Boundary terms in a cluster bound for the t–J model on the square lattice at n = 2/3

Spin-½ electrons move on an infinite two-dimensional lattice, and the operators c are projected so that no site is doubly occupied. The bond vectors, in the lattice basis, are (1,0), (0,1). Each site has four bonds.

  H = Σ_bonds [−t T_ij + J(S_i·S_j − (1/4) n_i n_j)],

with T_ij = Σ_σ (c†_iσ c_jσ + h.c.), n_i = n_i↑ + n_i↓ and S_i the spin at i. Here t = 1 and J = 0.5. There are n = 2/3 electrons per site, and e is the ground-state energy per site.

Take the cluster 01 02 10 11 12 21, with sites numbered 1 to 6 in that order. Sites are named by position, so 10 is the site at (1,0). Which equalities between the means of equivalent operators raise its lower bound on e most, starting from equal weights?

Bounds are rounded outwards (lower ones down, upper ones up). Gaps and percentages come from the printed numbers.

Averaging a ground state over the lattice's symmetries keeps its energy and gives equivalent terms equal means. So if a cluster operator h has the same total coefficient, for each type of term, as one cell of H − μ Σ n_i, then e − (2/3)μ = ⟨h⟩, which is at least the lowest level λ of h over all sectors of particle number and Sᶻ. Each bound has its own best μ, and a cluster's means refer to a mixture of the lowest states of h with the right density. The cluster has the bonds 12 14 25 34 45 46. Equal weights give
  h = −(1/3)(T_12 + T_14 + T_25 + T_34 + T_45 + T_46) + (1/6)(S_1·S_2 + S_1·S_4 + S_2·S_5 + S_3·S_4 + S_4·S_5 + S_4·S_6) − (1/24)(n_1 n_2 + n_1 n_4 + n_2 n_5 + n_3 n_4 + n_4 n_5 + n_4 n_6) − μ[(1/6)(n_1 + n_2 + n_3 + n_4 + n_5 + n_6)],
and e ≥ −1.3297 at μ ≈ 0.00. The largest sector has 90 states. Some of the means that should agree are (uncertified)
  T_12 0.681, T_14 0.451, T_34 0.563;
  S_1·S_2 −0.170, S_1·S_4 −0.054, S_3·S_4 −0.139;
  n_1 n_2 0.250, n_1 n_4 0.317, n_3 n_4 0.380;
  n_1 0.629, n_2 0.571, n_3 0.800, n_4 0.571.

Upper bounds come from trial states. Uncorrelated sites, filled at random, have energy −1/9. A Fermi sea with one fixed spin direction on each site (a net spin of 0.33 per site) gives e ≤ −0.7500. Separate strips holding 7/8 of the bonds, in matrix-product states of bond dimension 120, give e ≤ −0.8949. A gap is the distance from a lower bound to −0.8949, relative to the energy −1/9 + 0.8949 ≈ 0.7838 gained over the uncorrelated sites.

If operators F and G are equivalent in the lattice, a multiple of F − G may be added to h, and the best one forces ⟨F⟩ = ⟨G⟩. Below, operators are averaged over the permutations generated by (1 5)(3 6). We write S_ij = ½ c†_i σ c_j + h.c. (σ being the Pauli matrices). For the five types of operator whose means disagree most, among simple ones on up to three orbitals, imposing just the most violated relation gives
  T_15 − T_13, with mean 0.631: e ≥ −1.2660;
  n_2 T_15 − n_4 T_13, with mean 0.563: e ≥ −1.2667;
  n_3 T_15 − n_3 T_56, with mean 0.527: e ≥ −1.2653;
  S_1·S_3 − S_3·S_6, with mean 0.459: e ≥ −1.2979;
  S_1·S_34 − S_3·S_46, with mean 0.403: e ≥ −1.2968.
Each step below makes such trials and keeps the best, reoptimizing all coefficients. An arrow is a translation, and ~ another symmetry.
step | F | G | their sites | ⟨F⟩, ⟨G⟩ before | both after | lower bound | its rise as a share of the starting gap
1 | n_3 T_15 | n_3 T_56 | 10 01 12 ~ 10 12 21 | 0.446, −0.081 | 0.167 | −1.2653 | 15%
2 | n_1 T_25 | n_2 T_14 | 01 02 12 ~ 02 01 11 | 0.555, 0.234 | 0.380 | −1.2323 | 7.6%
3 | n_3 | n_4 | 10 → 11 | 0.764, 0.583 | 0.654 | −1.2132 | 4.4%
4 | S_1·S_24 | S_4·S_36 | 01 02 11 ~ 11 10 21 | −0.084, −0.255 | −0.123 | −1.1981 | 3.5%
5 | S_3·S_14 | S_1·S_25 | 10 01 11 ~ 01 02 12 | −0.086, −0.215 | −0.160 | −1.1871 | 2.5%
6 | S_3·S_46 | S_1·S_25 | 10 11 21 → 01 02 12 | −0.029, −0.160 | −0.135 | −1.1826 | 1.0%
7 | S_1·S_5 | S_3·S_6 | 01 12 → 10 21 | −0.034, −0.115 | −0.065 | −1.1775 | 1.2%
8 | n_4 T_36 | n_1 T_24 | 11 10 21 ~ 01 02 11 | 0.170, 0.092 | 0.116 | −1.1745 | 0.7%
9 | n_4 T_12 | n_1 T_45 | 11 01 02 ~ 01 11 12 | 0.374, 0.306 | 0.336 | −1.1722 | 0.5%
10 | S_2·S_15 | S_4·S_13 | 02 01 12 ~ 11 01 10 | −0.112, −0.163 | −0.159 | −1.1704 | 0.4%
11 | n_3 S_4·S_6 | n_4 S_1·S_2 | 10 11 21 ~ 11 01 02 | −0.035, −0.075 | −0.059 | −1.1672 | 0.7%
12 | n_2 n_4 | n_1 n_5 | 02 11 ~ 01 12 | 0.444, 0.400 | 0.431 | −1.1661 | 0.3%
13 | S_1·S_45 | S_2·S_14 | 01 11 12 ~ 02 01 11 | −0.068, −0.129 | −0.106 | −1.1645 | 0.4%
14 | S_2·S_13 | S_3·S_24 | 02 01 10 ~ 10 02 11 | 0.057, 0.028 | 0.035 | −1.1631 | 0.3%
15 | n_2 | n_4 | 02 → 11 | 0.687, 0.657 | 0.667 | −1.1618 | 0.3%

At step 3 the largest mismatch, 0.209 between n_3 n_6 and n_1 n_5, would have gained 0.0078, against 0.0191 for the one kept. Steps 1, 2, 4, 5, 6, 7, 8, 9, 10, 11, 12, 13 and 14 bring in operators that h did not contain. Rounded to three decimals, the final certificate, at μ = 0.833, adds to h
  0.017(n_3 T_15 − n_3 T_56) + 0.174(n_1 T_25 − n_2 T_14) + 0.331(n_3 − n_4) + 0.124(S_1·S_24 − S_4·S_36) + 0.056(S_3·S_14 − S_1·S_25) + 0.205(S_3·S_46 − S_1·S_25) + 0.074(S_1·S_5 − S_3·S_6) + 0.084(n_4 T_36 − n_1 T_24) + 0.104(n_4 T_12 − n_1 T_45) + 0.167(S_2·S_15 − S_4·S_13) + 0.115(n_3 S_4·S_6 − n_4 S_1·S_2) + 0.059(n_2 n_4 − n_1 n_5) + 0.056(S_1·S_45 − S_2·S_14) + 0.094(S_2·S_13 − S_3·S_24) + 0.067(n_2 − n_4).
With 0, 1, 2, … electrons the lowest levels are about 0.00, −1.06, −1.695, −1.717, −1.717, −1.717, −1.48. The proved minimum gives e ≥ −1.7175 + 0.833 × 2/3 ≥ −1.1622. A separate certificate, not shown, has less rounded coefficients, and its own minimum over all particle numbers gives −1.1618.

Optimizing the weights of H's terms imposes 9 relations and gives −1.2308. Whole families add to that:
family | more relations | lower bound | share of that gap closed
+ S_k·S_ij | 18 | −1.1568 | 22%
+ n_k T_ij | 18 | −1.1665 | 19%
+ n_k S_i·S_j | 18 | −1.1697 | 18%
+ T_ij | 3 | −1.1803 | 15%
+ S_i·S_j | 3 | −1.1855 | 13%
+ n_k n_i n_j | 6 | −1.2158 | 4.5%
+ n_i n_j | 3 | −1.2163 | 4.3%
+ the families on up to two orbitals together | 9 | −1.1759 | 16%
+ the families on up to three orbitals together | 69 | −1.1449 | 26%
The single families' largest mismatches at the optimized weights are S_2·S_14 −0.029 against S_1·S_25 −0.292; n_2 T_15 0.434 against n_1 T_24 −0.114; n_1 S_5·S_6 0.000 against n_1 S_3·S_6 −0.164; T_15 0.548 against T_13 0.000; S_1·S_3 0.020 against S_1·S_5 −0.294; n_1 n_2 n_4 0.219 against n_1 n_2 n_5 0.174; n_2 n_4 0.438 against n_1 n_5 0.393.
The last row took 2 s from a warm start, and the 15 chosen relations reach 91% of its gain over their starting point.

The gap 0.2500 of the best bound splits among the terms of H by the difference of their uncertified means:
term | coefficient per site | mean in the bound | in the best trial state | part of the gap
T_ij | −2 | 0.4620 | 0.3496 | 0.225
S_i·S_j | 1 | −0.1212 | −0.0923 | 0.029
n_i n_j | −0.25 | 0.3985 | 0.4140 | −0.004

Result: −1.1449 ≤ e ≤ −0.8949, a gap of 32%. The lower bound comes from adding the families on up to three orbitals together, by a separate certificate that is not shown. The best mean-field energy found, −0.7500, is too high by 0.1449 to 0.3949.